Ground-state energy of a 4:1 mixture of vortices with Z = 1 and 2 in 2 dimensions

Classical vortices of the species P and Q, with charges Z = 1 and 2, fill a plane in the proportions 4:1. The pair energy is −Z_i Z_j ln r. A rigid background of charge density −1 neutralizes them, so a formula unit takes the area 6. Bound E₀, the infimum of the energy per formula unit P₄Q over all periodic arrangements, with any cell.

Bounds are rounded outwards (lower ones down, upper ones up). Gaps and other differences come from the printed bounds.

Spread each charge over a disc of radius a. That can only lower the repulsions, and the smeared system's field energy is nonnegative. Undoing the self-energy and the change in the background's attraction leaves (Z²/2)(ln a − 1/4) − πZa²/4 per particle (Onsager, Lieb and Narnhofer). With one radius for all, the best area is ΣZ²/ΣZ = 8/6, so a = 0.6515 and E₀ ≥ −4.715 (bounds use the unrounded a). It's better to let each cover just the background that it neutralizes, which gives Z²(½ ln a − 3/8):
species | a | bound per particle | number
P | 0.56419 | −0.6611825 | 4
Q | 0.79788 | −1.9515828 | 1
The sum is E₀ ≥ −4.59632.

Neutral crystals can coexist as thick slabs, and their energies add. The table gives Ewald energies per particle. It has the pure crystals and the best compounds tried (overall or for this composition), whose free parameters are tuned within a range.
formula | structure type | if unmixed | change | value, at most
P | triangular | – | – | −0.6605587
Q | triangular | – | – | −1.9490876
PQ₂ | double rows (b/a = 4.14) | −1.5195780 | 0.0049 | −1.5146460
P₂Q | double rows (b/a = 2.8) | −1.0900683 | 0.0040 | −1.0860565
P₂Q | centred honeycomb | −1.0900683 | 0.0043 | −1.0857253
P₄Q | squares in squares | −0.9182645 | 0.0016 | −0.9167089
The lowest combination with the right composition is 4 P + Q, with E ≤ −4.591322. This state is 0.004998 above the better smearing bound. Overlaps account (from unrounded values) for 6.3% (P–P) and 6.3% (Q–Q), and field energy for the rest.

More generally, replace each pair energy by a smooth h_ij(r) that is no larger. If the matrix of Fourier transforms ĥ_ij(k) is positive semidefinite, the sum of h over all pairs and self-pairs is a sum of squares over k, so keeping k = 0 alone gives E₀ ≥ [Σ n_i n_j ∫(h_ij − v_ij)/6 − Σ n_i h_ii(0)]/2, where n = 4, 1 and v_ij is the true pair energy. A semidefinite program takes h_ij as a Gaussian-smoothed pair energy plus a polynomial in r² times a Gaussian, and interval arithmetic verifies it. Its dual is the relaxed optimum, a set of neighbour shells (uncertified, and counted only above 0.02 neighbours) that no crystal need have. The uniform discs aren't among these functions, which is why a low degree can do worse. The table has the nearest shell of each kind of pair. Gaps are relative to ΣZ² = 8, the coupling of a formula unit.
method | P around P | Q around P | Q around Q | lower bound | gap | seconds (per Gaussian width)
one radius | – | – | – | −4.715 | 1.5% | –
own radii | – | – | – | −4.59632 | 0.062% | –
degree 3 | 5.14 at 1.09 | 1.67 at 1.37 | 0.54 at 1.69 | −4.6146 | 0.29% | 0.2
degree 7 | 4.23 at 1.07 | 1.54 at 1.30 | 1.14 at 1.54 | −4.59320 | 0.023% | 0.3
degree 15 | 3.96 at 1.07 | 1.72 at 1.30 | 0.49 at 1.53 | −4.592161 | 0.010% | 0.5
degree 25 | 3.97 at 1.07 | 1.71 at 1.30 | 0.51 at 1.53 | −4.592087 | 0.0096% | 1.0
So −4.592087 ≤ E₀ ≤ −4.591322. For comparison, P has 6 P around P at 1.07; Q has 6 Q around Q at 1.52.

Do the species mix? For one species with Z = 1 at density 1, the same method proves an energy ε of at least −0.66055872 per particle. By scaling, a fully separated state, whatever its crystals, has E ≥ Σ n Z²(ε + ¼ ln Z) ≥ −4.591323, and the pure crystals above give E ≤ −4.591322. No trial state here is below −4.591323, so the bounds only show that mixing saves at most 0.000765 per formula unit.